Building the Kantorovich potential of four electrons on 10 sites of a square lattice

A finite lattice model has four electrons, at most two per site. The sites are A (1,0), B (1,1), C (2,1), D (3,1), E (0,2), F (1,2), G (2,2), H (0,3), J (1,3), K (2,3):

    A
    B C D
  E F G
  H J K

The softened Coulomb pair energy 180/(r + 1) is rounded to w = 90, 75, 60, 56, 47, 45, 43, 39 at squared distances r² = 1, 2, 4, 5, 8, 9, 10, 13. A pair on one site has w = 180. The mean occupations are ρ = A 0.35, B 0.45, C 0.6, D 0.2, E 0.3, F 0.45, G 0.5, H 0.25, J 0.65, K 0.25. A plan is a mixture of configurations (lists of occupied sites) with these means, and V is the least mean repulsion of any plan. No quantum state with these occupations has less.

The pair energies are
    A   B   C   D   E   F   G   H   J   K
A 180  90  75  56  56  60  56  43  45  43
B     180  90  60  75  90  75  56  60  56
C         180  90  56  75  90  47  56  60
D             180  43  56  75  39  47  56
E                 180  90  60  90  75  56
F                     180  90  75  90  75
G                         180  56  75  90
H                             180  90  60
J                                 180  90
K                                     180

Given any potential u on the sites, call a configuration's repulsion minus its sum of u its net energy. If c is the lowest of the 615 net energies, averaging gives V ≥ c + Σ u_i ρ_i. Start from the Hartree potential Σ_j w_ij ρ_j, rounded: u = A 282, B 346, C 351, D 267, E 305, F 367, G 356, H 284, J 348, K 302. The lowest is BCGJ, with c = 446 − 346 − 351 − 356 − 348 = −955, so V ≥ −955 + 1325.75 = 370.75.

If every lowest configuration has at most k electrons in a set S, but ρ(S) > k, raising u on S by δ gains δ(ρ(S) − k), until a fuller configuration ties. Each step scans many sets for an S with a large gain. It lists the configurations that are lowest, then one that ties with them soonest and its present net energy. A site written twice counts double, and is raised by 2δ.
1. S = DHK has ρ = 0.7 but gets none from BCGJ. BCJK has 1 there, at 412 − 346 − 351 − 348 − 302 = −935, so δ = 20. Now u = (282, 346, 351, 287, 305, 367, 356, 304, 348, 322), c = −955, V ≥ 384.75.
2. S = ADE has ρ = 0.85 but gets none from BCGJ, BCJK. CEGJ has 1 there, at 412 − 351 − 305 − 356 − 348 = −948, so δ = 7. Now u = (289, 346, 351, 294, 312, 367, 356, 304, 348, 322), c = −955, V ≥ 390.7.
3. S = ABEFGK has ρ = 2.3 but gets 2 from BCGJ, BCJK, CEGJ. AFGJ has 3 there, at 416 − 289 − 367 − 356 − 348 = −944, so δ = 11. Now u = (300, 357, 351, 294, 323, 378, 367, 304, 348, 333), c = −977, V ≥ 394.
4. S = ABCDEFGH has ρ = 3.1 but gets at most 3 from AFGJ, BCGJ, BCJK, CEGJ. AFGH has 4 there, at 380 − 300 − 378 − 367 − 304 = −969, so δ = 8. Now u = (308, 365, 359, 302, 331, 386, 375, 312, 348, 333), c = −1001, V ≥ 394.8.
5. S = BDEFK has ρ = 1.65 but gets 1 from AFGH, AFGJ, BCGJ, CEGJ. BCHK has 2 there, at 369 − 365 − 359 − 312 − 333 = −1000, so δ = 1. Now u = (308, 366, 359, 303, 332, 387, 375, 312, 348, 334), c = −1002, V ≥ 395.45.
6. S = ABCDEF has ρ = 2.35 but gets 2 from AFGH, AFGJ, BCGJ, BCHK, CEGJ. ACFJ has 3 there, at 401 − 308 − 359 − 387 − 348 = −1001, so δ = 1. Now u = (309, 367, 360, 304, 333, 388, 375, 312, 348, 334), c = −1004, V ≥ 395.8.
7. S = ABE has ρ = 1.1 but gets 1 from ACFJ, AFGH, AFGJ, BCGJ, BCHK, BDFJ, CEGJ. BEGJ has 2 there, at 420 − 367 − 333 − 375 − 348 = −1003, so δ = 1. Now u = (310, 368, 360, 304, 334, 388, 375, 312, 348, 334), c = −1005, V ≥ 395.9.
8. S = ADEK has ρ = 1.1 but gets at most 1 from ACFJ, AFGH, AFGJ, BCGJ, BCHK, BDFJ, BEGJ, CEGJ. ACFK has 2 there, at 388 − 310 − 360 − 388 − 334 = −1004, so δ = 1. Now u = (311, 368, 360, 305, 335, 388, 375, 312, 348, 335), c = −1006, V ≥ 396.
9. S = ABCDG has ρ = 2.1 but gets at most 2 from ACFJ, ACFK, AFGH, AFGJ, BCHK, BDFJ, BEGJ, CEFK, CEGJ. BCGJ has 3 there, at 446 − 368 − 360 − 375 − 348 = −1005, so δ = 1. Now u = (312, 369, 361, 306, 335, 388, 376, 312, 348, 335), c = −1008, V ≥ 396.1.
10. S = AABCDDEGHJK has ρ = 4.1 but gets 4 from ACFJ, ACFK, AFGH, AFGJ, BCGJ, BCHK, BDFJ, BEGJ, CEGJ. BDGJ has 5 there, at 392 − 369 − 306 − 376 − 348 = −1007, so δ = 1. Now u = (314, 370, 362, 308, 336, 388, 377, 313, 349, 336), c = −1012, V ≥ 396.2.

The lowest configurations can now be mixed into ρ, and such a plan attains the bound:
probability | configuration | repulsion | sum of u
0.2 | CEGJ | 56 + 90 + 56 + 60 + 75 + 75 = 412 | 1424
0.15 | ACFJ | 75 + 60 + 45 + 75 + 56 + 90 = 401 | 1413
0.15 | BCHK | 90 + 56 + 56 + 47 + 60 + 60 = 369 | 1381
0.1 | ACFK | 75 + 60 + 43 + 75 + 60 + 75 = 388 | 1400
0.1 | AFGH | 60 + 56 + 43 + 90 + 75 + 56 = 380 | 1392
0.1 | BDFJ | 60 + 90 + 60 + 56 + 47 + 90 = 403 | 1415
0.1 | BDGJ | 60 + 75 + 60 + 75 + 47 + 75 = 392 | 1404
0.1 | BEGJ | 75 + 75 + 60 + 60 + 75 + 75 = 420 | 1432
Hence V = 0.2·412 + 0.15·401 + 0.15·369 + 0.1·388 + 0.1·380 + 0.1·403 + 0.1·392 + 0.1·420 = 396.2, which is 266.76 below the mean field, ½Σ_ij w_ij ρ_i ρ_j ≈ 662.96. Relative to that 266.76, the gap was 9.5% initially, 2.1% after step 2, 0.28% after step 5, 0.075% after step 8 and 0.037% after step 9.